Closed-walk bounds for the Γ-matrix Kitaev model on the honeycomb lattice with centred hexagons, K = (1, 3)

Eight-level systems, each with seven anticommuting Hermitian matrices Γ that square to 1, sit on the infinite honeycomb lattice with centred hexagons. Its 2D cell has three sites (A1, A2, B), and A2(0,1) is A2 shifted by (0,1) cells. Each cell's nine bonds form two symmetry classes:
class 1, K₁ = 1: A1–A2, A1–A2(0,1), A1–A2(−1,1) (making a connected net)
class 2, K₂ = 3: A1–B, A1–B(−1,0), A1–B(−1,1), A2–B, A2–B(−1,0), A2–B(0,−1) (spokes, making a connected net)
A site uses a different Γ for each of its bonds in H = Σ K ΓᵢΓⱼ. Bound the ground-state energy per site, e, without assuming a flux sector.

Bounds are rounded outwards (lower ones down, upper ones up), and any percentage after “over” down. Gaps come from the printed bounds.

Kitaev's mapping turns H into free Majorana fermions with conserved bond signs uᵢⱼ = −uⱼᵢ = ±1. For the best signs, e = −⟨|ε|⟩/2, averaged over the eigenvalues ε of Mᵢⱼ = iKuᵢⱼ. Row sums show |ε| ≤ 18. The moments μₙ = ⟨εⁿ⟩ count closed walks, and odd loops cancel against their reverses. Let w₁, w₂ be the mean product of iu around these loops, from −1 (π flux) to 1:
w₁: A1–B–A2–B(−1,0), three squares a cell
w₂: A1–A2–B–A2(0,1), six squares a cell
With ΣK² = 30 at A1 and 54 at B,
  μ₂ = 38
  μ₄ = 2818 + 648w₁ + 144w₂
  μ₆ = 244192 + 127332w₁ + 24840w₂ + 33268v
where −1 ≤ v ≤ 1 averages the 45 further loops a cell that 6 steps can trace.

Cauchy–Schwarz gives e ≥ −√μ₂/2 ≥ −3.0823. An even polynomial that touches t = |ε| from above at 5 and 8 uses more:
  334400 + 26601t² − 218t⁴ + t⁶ − 175760t = (t − 5)²(t − 8)²(209 + 26t + t²) ≥ 0.
Averaging gives 175760⟨|ε|⟩ ≤ 975106 − 13932w₁ − 6552w₂ + 33268v, which is at most 1028858, at w₁ = −1, w₂ = −1 and v = 1. So e ≥ −514429/175760 > −2.9269.

For a trial sector, take u = 1 along each bond as listed, but −1 on A1–A2(0,1), A1–A2(−1,1), A1–B, A2–B(0,−1), A1(0,1)–A2(0,2) and A2(0,1)–B(0,1), repeated by (1,0) and (1,−2). Then w₁ = −1 and w₂ = −1, and this sector has μ₄ = 2026 and μ₆ = 113616. Hölder's inequality gives e ≤ −√(μ₂³/μ₄)/2 ≤ −2.6021, and polynomials under |ε| of degree 8 and 60 give −2.7107 and −2.8220. An uncertified band sum is −2.8221.

Any even polynomial above |ε| on [0, 18] bounds e from below once every loop is given its worst flux. A linear program picks one of each degree, and Sturm's theorem checks it. The last two columns describe the uncertified optimum, and like the gap they use the loop relations.
degree | loop types | e ≥ | with loop relations | relative gap to −2.8220 | touches at t | w₁, w₂
2 | 0 | −3.0823 | −3.0823 | 9.2% | 6.2 | –
4 | 2 | −3.0410 | −3.0410 | 7.8% | 6.0, 18.0 | −1, −1
6 | 10 | −2.9208 | −2.8715 | 1.8% | 3.8, 8.3 | −0.8, −0.8
8 | 61 | −2.9208 | −2.8498 | 0.99% | 3.3, 8.0, 18.0 | −0.83, −0.91
The 962 loop relations at degree 8 are among the linear inequalities that follow when two loops' signs fix that of a third.

The best lower bound is the table's entry for degree 8 with loop relations, from a separate polynomial that isn't printed. So −2.8498 ≤ e ≤ −2.8220. At degree 8 with the loop relations, w₁ ≥ −0.37 would force e ≥ −2.8213, so over 68% of those squares have π flux; and w₂ ≥ −0.24 would force e ≥ −2.8218, so over 62% of those squares have π flux.